Bounds on the magnetization curve of the spin-1 Heisenberg antiferromagnet on the Cairo pentagonal lattice, J = (1/4, 1)

Spins 1 sit on the infinite Cairo pentagonal lattice (the dual of the tiling 3².4.3.4). Its 2D cell has six sites (A1, A2, B1 to B4), and B2(0,−1) is B2 shifted by (0,−1) cells. Each cell's ten bonds form two symmetry classes:
class 1, J₁ = 1/4: A1–B1, A1–B2(0,−1), A1–B3, A1–B4, A2–B1(1,0), A2–B2, A2–B3, A2–B4(1,1) (making a connected net)
class 2, J₂ = 1: B1–B2, B3–B4(1,0) (making dimers)
H = Σ J Sᵢ·Sⱼ − h Σ Sᶻᵢ counts each bond once, with ħ = 1. Bound the ground-state energy per site e at every h ≥ 0, and the field h* at which all spins become polarized.

Decimal bounds and ranges are rounded outwards (lower ends down, upper ends up), the cone's coefficient of sin²θ up and its highest h down. Gaps and the trial energy's size come from the rounded bounds.

Let c₁, c₂ be the mean of ⟨S·S⟩ over each class, and m that of ⟨Sᶻ⟩, which by site letter is m = (1/3)m(A) + (2/3)m(B). Then e = (1/3)c₁ + (1/3)c₂ − hm. A piece with total spin T has Tᶻ ≤ T, so any rising line under its levels, plotted against T, is an operator inequality in Tᶻ. Averaged over the piece's symmetry copies, it holds for these means in any state. S₁, S₂, … are a piece's spins as listed, and a sum of spins shares its letter with its quantum number.

The bond A1–B1 has levels −2, −1, 1 at T = 0, 1, 2, so c₁ ≥ max[−2, m(A) + m(B) − 2, 2m(A) + 2m(B) − 3].
The bond B1–B2 likewise gives c₂ ≥ max[−2, 2m(B) − 2, 4m(B) − 3].
(a) On the two-arm star {B1, A1, B2}, K = S₂+S₃ and T = S₁+K give S₁·K = (1/2)T(T+1) − (1/2)K(K+1) − 1. Its lowest level for each T is −2, −3, −1, 2 at T = 0, 1, 2, 3, and Tᶻ averages to m(A) + 2m(B). So
  c₁ + c₂ ≥ max[−3, 2m(A) + 4m(B) − 5, 3m(A) + 6m(B) − 7].

Minimizing e under these, with c₁ ≤ 1, c₂ ≤ 1, |m(A)| ≤ 1 and |m(B)| ≤ 1, gives a broken line:
h | optimal c₁, c₂ | optimal m(A), m(B) | e ≥
0 to 2 | −1, −2 | 1, 0 | −1 − (1/3)h
2 to 3 | 0, −1 | 1, 1/2 | −1/3 − (2/3)h
above 3 | 1, 1 | 1, 1 | 2/3 − h
As e is concave in h, and its slope is at least −1, only the corners need proof, each by a positive combination of the inequalities:
  h = 0: e = (1/3)(c₁ + c₂) ≥ −1
  h = 2: e = (1/3)(c₁ − 2m(A) − 2m(B)) + (1/3)(c₂ − 2m(B)) ≥ −1 − 2/3 = −5/3
  h = 3: e = (1/3)(−m(A)) + (1/3)(c₁ − 2m(A) − 2m(B)) + (1/3)(c₂ − 4m(B)) ≥ −1/3 − 1 − 1 = −7/3

Trial states give upper bounds. In the cone state the spins have azimuth 0° at A1, 90° at A2, 135° at B1, 315° at B2, 225° at B3, 225° at B4, advancing by 180° and 180° per cell along the axes, and one polar angle θ. So e ≤ −0.569 sin²θ + (2/3) cos²θ − h cos θ, which is least at cos θ ≈ 0.4046 h, up to 1.
State 1 has each class-2 bond at its lowest level with T = Tᶻ = 0, and the other spins up: c₁ = 0, c₂ = −2 and m = 1/3, so e ≤ −2/3 − (1/3)h.
State 2 has each class-2 bond at its lowest level with T = Tᶻ = 1, and the other spins up: c₁ = 1/2, c₂ = −1 and m = 2/3, so e ≤ −1/6 − (2/3)h.
State 3 has all spins up: c₁ = 1, c₂ = 1 and m = 1, so e ≤ 2/3 − h.

The pieces are added one at a time below. Gaps are relative to 0.666, the size of the trial energy at h = 0. The last column is what the inequalities allow once e is at most the trial energy, before that is rounded.
h | e ≥ from bonds | with (a) | e ≤ | gap | m over its saturated value
0 | −1.334 | −1.000 | −0.666 (state 1) | 50% | ≤ 0.50
0.5 | −1.334 | −1.167 | −0.833 (state 1) | 50% | ≤ 0.56
1 | −1.334 | −1.334 | −1.000 (state 1) | 50% | ≤ 0.67
1.5 | −1.500 | −1.500 | −1.166 (state 1) | 50% | 0.11 to 0.78
2 | −1.667 | −1.667 | −1.500 (state 2) | 25% | 0.25 to 0.84
2.5 | −2.000 | −2.000 | −1.833 (state 3) | 25% | 0.33 to 1.00

Above h = 3 the lower bound equals the polarized state's energy, so h* ≤ 3. The cone is lower than that state up to h = 2.471. Small tilts εu, with u = −1, 1, 3, −3, 0, 0 on A1, A2, B1, B2, B3, B4 and reversed with each step along the first or second axis, do better. As Σ(uᵢ − uⱼ)² is 68 and 36 by class, they change a cell's energy by ε²/2 times hΣSᵢuᵢ² − ΣJSᵢSⱼ(uᵢ − uⱼ)² = 20h − 53, which is negative for h < 53/20. So 2.650 ≤ h* ≤ 3.000.